Three lower bounds compared for a linear-plus-cubic potential on the line

(a) A particle on the line has H = −d²/dx² + V with V = |x|³/4 + |x|/4 (ħ²/2m = 1). E₀ is its lowest energy among odd states. Bound E₀ by a solvable potential, by a factorization and by Temple's inequality.
(b) As in (a), with V = 2|x|³ + |x|/4.

Bounds are rounded outwards (lower ones down, upper ones up), and energy variances are rounded up. Gaps, percentages and ratios of misses come from the rounded numbers as printed.

(a) Writing ψ = xf(|x|) makes f a radial function in 3 dimensions, with ∇²f = f″ + 2f′/x and weight x². Below, x stands for |x|.

The harmonic potential V₀ = 9x²/16 has levels eₙ = (3/4)(4n + 3). Since
  V − V₀ + 1/12 = x³/4 − 9x²/16 + x/4 + 1/12 = (x − 5/4)²(x/4 + 13/256) + (3/256)(x − 7/12)² ≥ 0
min–max gives E₀ ≥ 9/4 − 1/12 = 13/6.

For real W(x), integrating ‖f′ + Wf‖² by parts gives H = A†A + U, with A = d/dx + W and U = V + div W − W², where div W = W′ + 2W/x (it is enough to treat f that vanish near x = 0). As A†A ≥ 0, E₀ ≥ inf U, and a number lies under U if the difference can be written with no negative term. With W = kx + b + a/x, U = x³/4 − k²x² + (1/4 − 2bk)x − 2ak − b² + 3k + (2b − 2ab)/x + (a − a²)/x², and inf U is largest near a = 0.0697, b = −0.171 and k = 0.886. For W = 7x/8 − 5/32 + 1/(16x),
  div W = 21/8 − 5/(16x) + 1/(16x²) and W² = 49x²/64 − 35x/128 + 137/1024 − 5/(256x) + 1/(256x²)
  U = x³/4 − 49x²/64 + 67x/128 + 2551/1024 − 75/(256x) + 15/(256x²)
  x²(U − 111/50) = x⁵/4 − 49x⁴/64 + 67x³/128 + 6943x²/25600 − 75x/256 + 15/256 = (x − 3/2)²[(1/4)x(x − 1/3)² + (5041/34560)(x − 30/71)² + 53x²/21600] + 157x⁴/57600 + 79x³/57600 ≥ 0
so E₀ ≥ 111/50 = 2.22.

Let E₁ be the next level in this sector. The harmonic potential V₀ = 16x²/25 has levels eₙ = (4/5)(4n + 3). Since
  V − V₀ + 1/4 = x³/4 − 16x²/25 + x/4 + 1/4 = (x − 3/2)²(x/4 + 11/100) + 7x/400 + 1/400 ≥ 0
min–max gives E₁ ≥ 28/5 − 1/4 = 107/20 > 16/3. If E₁ ≥ ρ, then (H − E₀)(H − ρ) ≥ 0, so a state of mean energy η < ρ and variance σ² gives Temple's bounds η − σ²/(ρ − η) ≤ E₀ ≤ η.

For f = (1 + 2x)φ with φ = e^(−2x), (H − 3)f = (x⁴/2 + x³/4 + x²/2 − 55x/4 + 9)φ. Averaging over the normalized φ², ⟨xⁿ⁺¹⟩/⟨xⁿ⟩ = (n + 3)/4, so ⟨x⟩ = 3/4, ⟨x²⟩ = 3/4, ⟨x³⟩ = 15/16, ⟨x⁴⟩ = 45/32, ⟨x⁵⟩ = 315/128, ⟨x⁶⟩ = 315/64, ⟨x⁷⟩ = 2835/256 and ⟨x⁸⟩ = 14175/512. Then
  ‖f‖² = ⟨4x² + 4x + 1⟩ = 3 + 3 + 1 = 7
  (f, (H − 3)f) = ⟨x⁵ + x⁴ + 5x³/4 − 27x² + 17x/4 + 9⟩ = 315/128 + 45/32 + 75/64 − 81/4 + 51/16 + 9 = −387/128
  ‖(H − 3)f‖² = ⟨x⁸/4 + x⁷/4 + 9x⁶/16 − 27x⁵/2 + 19x⁴/8 − 37x³/4 + 3169x²/16 − 495x/2 + 81⟩ = 14175/2048 + 2835/1024 + 2835/1024 − 8505/256 + 855/256 − 555/64 + 9507/64 − 1485/8 + 81 = 36507/2048
so η = 3 + (−387/128)/7 = 2301/896 and σ² = (36507/2048)/7 − (387/896)² < 2.36. Thus E₀ ≥ 2301/896 − 2.36/(16/3 − 2301/896) > 1.71.

So 2.22 ≤ E₀ ≤ 2.57, a gap of 15% of the height above the bottom of the well. Numerically (uncertified) E₀ ≈ 2.297. On the same scale the lower bounds 2.16, 2.22 and 1.71 miss it by 6.0%, 3.4% and 26%, and the upper by 12%. Here the factorization comes 0.137/0.077 ≈ 1.8 times closer than the solvable potential.

(b) The harmonic potential V₀ = 25x²/9 has levels eₙ = (5/3)(4n + 3). Since
  V − V₀ + 3/5 = 2x³ − 25x²/9 + x/4 + 3/5 = 2x(x − 5/6)² + (5/9)(x − 41/40)² + 47/2880 ≥ 0
min–max gives E₀ ≥ 5 − 3/5 = 22/5.

With W = kx + b + a/x, U = 2x³ − k²x² + (1/4 − 2bk)x − 2ak − b² + 3k + (2b − 2ab)/x + (a − a²)/x², and inf U is largest near a = 0.0902, b = −0.341 and k = 2.02. For W = 2x − 3/8 + 1/(8x),
  div W = 6 − 3/(4x) + 1/(8x²) and W² = 4x² − 3x/2 + 41/64 − 3/(32x) + 1/(64x²)
  U = 2x³ − 4x² + 7x/4 + 343/64 − 21/(32x) + 7/(64x²)
  x²(U − 68/15) = 2x⁵ − 4x⁴ + 7x³/4 + 793x²/960 − 21x/32 + 7/64 = (x − 1/3)²[2x(x − 1)² + (4/3)(x − 27/32)² + 223/34560] + 7x/810 + 31/9720 ≥ 0
so E₀ ≥ 68/15 > 4.53.

The harmonic potential V₀ = 4x² has levels eₙ = 2(4n + 3). Since
  V − V₀ + 25/12 = 2x³ − 4x² + x/4 + 25/12 = 2x(x − 5/4)² + (x − 23/16)² + 13/768 ≥ 0
min–max gives E₁ ≥ 14 − 25/12 = 143/12 > 23/2.

For f = (1 + 4x)φ with φ = e^(−3x), (H − 5)f = (8x⁴ + 2x³ + x² − 223x/4 + 34 − 2/x)φ. Averaging over the normalized φ², ⟨xⁿ⁺¹⟩/⟨xⁿ⟩ = (n + 3)/6, so ⟨1/x²⟩ = 18, ⟨1/x⟩ = 3, ⟨x⟩ = 1/2, ⟨x²⟩ = 1/3, ⟨x³⟩ = 5/18, ⟨x⁴⟩ = 5/18, ⟨x⁵⟩ = 35/108, ⟨x⁶⟩ = 35/81, ⟨x⁷⟩ = 35/54 and ⟨x⁸⟩ = 175/162. Then
  ‖f‖² = ⟨16x² + 8x + 1⟩ = 16/3 + 4 + 1 = 31/3
  (f, (H − 5)f) = ⟨32x⁵ + 16x⁴ + 6x³ − 222x² + 321x/4 + 26 − 2/x⟩ = 280/27 + 40/9 + 5/3 − 74 + 321/8 + 26 − 6 = 563/216
  ‖(H − 5)f‖² = ⟨64x⁸ + 32x⁷ + 20x⁶ − 888x⁵ + 322x⁴ − 15x³/2 + 50689x²/16 − 3795x + 1379 − 136/x + 4/x²⟩ = 5600/81 + 560/27 + 700/81 − 2590/9 + 805/9 − 25/12 + 50689/48 − 3795/2 + 1379 − 408 + 72 = 43037/432
so η = 5 + (563/216)/(31/3) = 11723/2232 and σ² = (43037/432)/(31/3) − (563/2232)² < 9.58. Thus E₀ ≥ 11723/2232 − 9.58/(23/2 − 11723/2232) > 3.71.

So 4.53 ≤ E₀ ≤ 5.26, a gap of 15% of the height above the bottom of the well. Numerically (uncertified) E₀ ≈ 4.763. On the same scale the lower bounds 4.40, 4.53 and 3.71 miss it by 7.6%, 4.9% and 22%, and the upper by 10%. Here the factorization comes 0.363/0.233 ≈ 1.6 times closer than the solvable potential.